12 repelling beads joined by 15 springs

Classical beads a to l move in a plane. Each of the springs ab, bc, bh, cd, cl, de, dl, ef, eg, gh, gi, hi, ij, jk, jl has the energy r²/2, and each of the 66 pairs of beads adds −ln r, r being their distance. Springs can cross. Enclose the lowest energy E₀.

Bounds are rounded outwards (lower ones down, upper ones up), the best c down, and energies in other dimensions up. Unless stated otherwise, gaps come from the printed bounds.

For any w > 0, −ln r ≥ m(w) − wr²/2 with m = (1 + ln w)/2, and equality at w = 1/r². Giving each pair a weight w leaves Σ m(w) plus a quadratic form in the positions, with the matrix Ω = L − L(w), where L is the springs' graph Laplacian and L(w) that of the weights. So Ω ⪰ 0 proves E₀ ≥ Σ m(w).

Equal weights. The degrees are 1, 3, 3, 3, 3, 1, 3, 3, 3, 3, 1, 3, and det(λ − L) = λ(λ − 1)²(λ − 4)³(λ³ − 8λ² + 16λ − 6)². Its lowest nonzero root, 0.48586, must cover the eigenvalue 12w of L(w), so w = 0.04048 (rounded down) and E₀ ≥ −72.83.

Paths. There are 15, 21, 21, 6, 3 pairs at graph distances D = 1, 2, 3, 4, 5. Try w = c/D². By Cauchy–Schwarz a pair's r² is at most D times the sum of r² along a shortest path, so it loads each spring there by c/D, shared equally among such paths. The loads, divided by c, are
bc bh de eg ij jl: 1 + 4/2 + 5/3 + 2/4 + 1/5 = 5.3667
ab ef jk: 1 + 2/2 + 4/3 + 2/4 + 2/5 = 4.2333
cd cl dl gh gi hi: 1 + 2/2 + (7/2)/3 + 1/4 + (1/2)/5 = 3.5167
Loads up to 1 keep Ω ⪰ 0, so c ≈ 0.1863. The unrounded c gives m ≈ −0.34010, −1.03325, −1.43872, −1.72640, −1.94954 and E₀ ≥ −73.22. Testing Ω directly allows c = 0.2721, for −60.73.

Free weights. E is convex in the Gram matrix of the beads, so its minimum in 11 dimensions is easy to find, and its unrounded distances give the best w, here rounded down.
pairs | D | r | w | m | r in 2D
ab ef jk | 1 | 2.065 | 0.234 | −0.2262 | 2.06–2.12
bc bh de eg ij jl | 1 | 2.380 | 0.176 | −0.3686 | 1.59–3.09
cd cl dl gh gi hi | 1 | 1.790 | 0.312 | −0.0824 | 1.47–1.92
ac ah df fg ik kl | 2 | 4.203 | 0.0566 | −0.9359 | 3.44–5.17
bd bg bi bl ce cj dj eh ei el gj hj | 2 | 3.831 | 0.0681 | −0.8434 | 2.08–4.71
ch dg il | 2 | 2.937 | 0.115 | −0.5814 | 2.64–2.68
ad ag ai al cf ck dk fh fi fl gk hk | 3 | 5.751 | 0.0302 | −1.2500 | 4.20–6.83
be bj ej | 3 | 5.034 | 0.0394 | −1.1170 | 4.28–5.52
cg ci dh di gl hl | 3 | 3.439 | 0.0845 | −0.7355 | 1.22–4.13
ae aj bf bk ek fj | 4 | 6.900 | 0.021 | −1.4316 | 6.01–7.51
af ak fk | 5 | 8.610 | 0.0134 | −1.6563 | 7.39–9.35
Ω has the diagonal 0.463, 2.021, 1.663, 1.663, 2.021, 0.463, 1.663, 1.663, 1.663, 2.021, 0.463, 1.663, and exact elimination finds only the positive pivots 0.463, 0.754, 0.948, 1.29, 1.55, 0.108, 0.218, 0.04, 0.130, 0.07, 0.002. So E₀ ≥ −57.19. Weights of 14 digits (0.01 s) give −57.14, and with the best of 150 descents in 2D,
−57.14 ≤ E₀ ≤ −54.24.

Relative to the spring energy, which the virial theorem fixes at 33, the gap is 56% with equal weights, 58% with paths, 20% with the best c and 8.8% with free weights. The relaxed optimum spans 3 dimensions (numerically), with Σx² = 52.9, 52.9, 12.9 along its principal axes. The trial has Σx² = 71.2, 49.2. Of the gap, from unrounded values, 9.6% is the quadratic form Ω, and the tangents lose 90.4%, led by the rows of cg (26.8%), bd (24.9%) and bc (14.6%). The best energies found in 1D (−38.89) and in 3D (−57.13) obey the same bound.